A particle in a floor plan of ten rectangles

A · B ·
C D E F
G H I J

The columns are 1, 2, 1 and 3 wide, and the rows, from the top, 1, 2 and 3 high. Bound the lowest eigenvalue λ of the continuum −∇² in the lettered region, with ψ = 0 on its walls. Where is the coarse lower bound's slack?

Bounds are rounded outwards (lower ones down, upper ones up). Gaps come from the printed bounds.

Enlarging the region lowers λ, so the enclosing 7×6 box gives λ ≥ π²(1/49 + 1/36) ≥ 0.4755. Rounding it into a disc of the same area 37 also lowers it (Faber–Krahn), so λ ≥ 2.4048²π/37 ≥ 0.4910. Along a wall-to-wall chord of length ℓ, the kinetic energy is at least π²/ℓ² per unit probability. Summed over the axis-parallel chords through a point, 1/ℓ² is 1/49 + 1/36 = 85/1764 in C, E, G and I; 1/49 + 1/25 = 74/1225 in D, F, H and J; 1/36 + 1 = 37/36 in A and B. So λ ≥ 85π²/1764 ≥ 0.4755.

The inscribed 7×5 rectangle CDEFGHIJ gives λ ≤ 74π²/1225 ≤ 0.5963. A better trial state mixes the normalized ground states of two rectangles, each extended by zero: u₁ on CDEFGHIJ (7×5, level 0.5963) and u₂ on BEI (1×6, level 10.15). Where they overlap, (∫uᵢuⱼ, ∫∇uᵢ·∇uⱼ) is (0.455, 0.217) for u₁u₂. These are rounded to the safe side, and ψ = 100u₁ + u₂ has ∫ψ² ≥ 10092 and ∫|∇ψ|² ≤ 6016.55, so λ ≤ 0.5962.

Hersch's method gives each shared edge its own number p, and adds p∫ψ² over that edge to the energy on one side and −p∫ψ² on the other, which changes nothing in total. Each rectangle then separates into intervals with these Robin coefficients at their ends (∞ at walls), and λ is at least the lowest rectangle's level. The table gives each interval's two coefficients and its ground state, with rounded constants and coordinates measured within the rectangle, and adds up the exact levels, each rounded down.

rectangle | x ends: ground state | y ends: ground state | level ≥
A | (∞, ∞): sin(πx) | (−3.061, ∞): sinh(3.05(1−y)) | 9.8696 − 9.2856 = 0.5840
B | (∞, ∞): sin(πx) | (−3.061, ∞): sinh(3.05(1−y)) | 9.8696 − 9.2856 = 0.5840
C | (∞, −0.885): sin(0.581x) | (−0.22, 3.061): sin(0.496(2−y) + 0.16) | 0.3371 + 0.2464 = 0.5835
D | (0.885, −0.157): sin(0.387x + 0.41) | (−0.17, ∞): sin(0.659(2−y)) | 0.1494 + 0.4345 = 0.5839
E | (0.157, 0.159): cos(0.555x − 0.28) | (−0.192, 3.061): sin(0.525(2−y) + 0.17) | 0.3078 + 0.2758 = 0.5836
F | (−0.159, ∞): sin(0.396(3−x)) | (−0.177, ∞): sin(0.653(2−y)) | 0.1571 + 0.4264 = 0.5835
G | (∞, −0.939): sin(0.425x) | (∞, 0.22): sin(0.635y) | 0.1807 + 0.4029 = 0.5836
H | (0.939, −0.097): sin(0.455x + 0.45) | (∞, 0.17): sin(0.614y) | 0.2068 + 0.3766 = 0.5834
I | (0.097, 0.101): cos(0.441x − 0.22) | (∞, 0.192): sin(0.623y) | 0.1947 + 0.3883 = 0.5830
J | (−0.101, ∞): sin(0.450(3−x)) | (∞, 0.177): sin(0.617y) | 0.2025 + 0.3803 = 0.5828

Hence λ ≥ 0.5828, set by J. Subdividing tightens this. Each row below uses the optimal p on its grid for the lower bound, and Rayleigh–Ritz with piecewise biquadratic functions for the upper one. Graded parts grow as 1:3:5:… from both ends.

parts per side | numbers p | functions | lower | upper | gap/upper | time
1 | 12 | 25 | 0.5833 | 0.5937 | 1.8% | 8 ms
2 equal | 64 | 129 | 0.5845 | 0.5896 | 0.86% | 20 ms
4 equal | 288 | 577 | 0.5863 | 0.5888 | 0.42% | 40 ms
8 equal | 1216 | 2433 | 0.5874 | 0.5886 | 0.20% | 0.1 s
8 graded | 1216 | 2433 | 0.58799 | 0.58848 | 0.083% | 0.1 s
16 graded | 4992 | 9985 | 0.58830 | 0.58845 | 0.025% | 0.6 s

The certificate's 0.5828 closes 94% of the gap between Faber–Krahn's 0.4910 and the upper bound 0.58845.

With undivided rectangles, the best p makes all 10 levels equal, and their Lagrange multipliers act as probabilities. On the best trial state the 10 inequalities have a total slack of 0.58845 − 0.5833 ≈ 0.0052. The shares, uncertified, are:

rectangle | multiplier | trial probability | slack
J | 24.2% | 24.5% | 0.4%
H | 23.1% | 23.3% | 0.6%
I | 18.9% | 19.2% | 0.1%
F | 11.3% | 11.2% | 6.8%
D | 10.9% | 10.7% | 6.8%
E | 9.7% | 9.2% | 73.5%
G | 1.2% | 1.3% | 0.1%
C | 0.6% | 0.6% | 6.0%
B | 0.1% | <0.1% | 5.1%
A | <0.1% | <0.1% | 0.6%